The mixture A₂B₂ in a three-dimensional trap, with Coulomb forces

Two bosons A of mass 3 and two bosons B of mass 2 move in ℝ³, each with p²/2m + ½mx² (ħ = ω = 1). A pair at distance r has V = 0.25/r for AA, V = 0.25/r for AB and V = 0.25/r for BB. E is the ground-state energy.

Bounds, including those on the pairs' levels, are rounded outwards (lower ones down, upper ones up). The gap and its percentage come from the printed numbers.

The total mass is 6 + 4 = 10. Post's identity makes H − 3/2 a sum of pair terms ½wp² + ½kr² + V, with k = mm′/10 and w = (m + m′)²/(10mm′). Bazley's projection certifies their levels.
pair | number | k | w | √(wk) | first order | level ≥
AA | 1 | 9/10 | 2/5 | 0.6000 | 0.9000 + 0.3455 | 1.2234
AB | 4 | 3/5 | 5/12 | 0.5000 | 0.7500 + 0.3090 | 1.0380
BB | 1 | 2/5 | 2/5 | 0.4000 | 0.6000 + 0.2821 | 0.8605
So E ≥ 1.5 + 1.2234 + 4 × 1.0380 + 0.8605 = 7.7359.

The internal kinetic energy of A₂ and B₂ can be reshared, since any normalized mix of pᵢ − P/N, pⱼ − P′/N′ and two species' relative momentum is conjugate to r, with P and P′ their total momenta. A share s from N bosons of total mass M gives like pairs w = 4s/M, and n unlike pairs √w = Σ√(s(N − 1)²/Mn) + √((M + M′)²/10MM′n). A gives 0.6 (was 3/5) to AA and 0.4 (was 2/5) to AB; B gives 0.61 (was 3/5) to AB and 0.39 (was 2/5) to BB (0.46 s to optimize).
pair | w, rounded down | √(wk) | first order | level ≥
AA | 0.6 × 2/3 ≥ 0.40000 | 0.6000 | 0.9000 + 0.3455 | 1.2234
AB | [√(0.4 × 1/24) + √(0.61 × 1/16) + √(5/48)]² ≥ 0.41874 | 0.50124 | 0.7519 + 0.3086 | 1.0396
BB | 0.39 × 1 ≥ 0.39000 | 0.3950 | 0.5925 + 0.2839 | 0.8543
Now E ≥ 1.5 + 1.2234 + 4 × 1.0396 + 0.8543 = 7.7361.

From above take exp(−½Σar²), with a = 0.76 for AA, 0.5 for AB and 0.32 for BB. A pair has ⟨r²⟩ = (3/2)R and ⟨1/r⟩ = 2/√(πR), where R is its resistance in a network of conductances a. Modes within A have stiffness 2 × 0.76 + 2 × 0.5 = 2.52 and within B have stiffness 2 × 0.5 + 2 × 0.32 = 1.64. Energies are rounded up.
pair | R | (3/4)a(1/m + 1/m′) | (3/4)kR | ⟨V⟩ | all such pairs
AA | 2/2.52 ≈ 0.79365 | 0.38000 | 0.53572 | 0.31666 | 1.23238
AB | (1/2)/2.52 + (1/2)/1.64 + 1/2.000 ≈ 1.0033 | 0.31250 | 0.45149 | 0.28164 | 4.18252
BB | 2/1.64 ≈ 1.21951 | 0.24000 | 0.36586 | 0.25545 | 0.86131
With the centre of mass, E ≤ 7.7763.

So 7.7361 ≤ E ≤ 7.7763. The gap 0.0402 is 2.4% of the trial state's Σ|⟨V⟩| = 1.70, and resharing gained little. Gaussians of the unrounded widths overshoot the reshared levels by totals of 0.0070 for AA, 0.0262 for AB and 0.0069 for BB, leaving 0.0001 for the trial state's extra kinetic energy and rounding.

Scaling every V gives:
V for AB | A's share to AB | Post | reshared | upper
0.05/r | 0.4 | 6.366 | 6.366 | 6.369
1/r | 0.4 | 11.921 | 11.922 | 12.356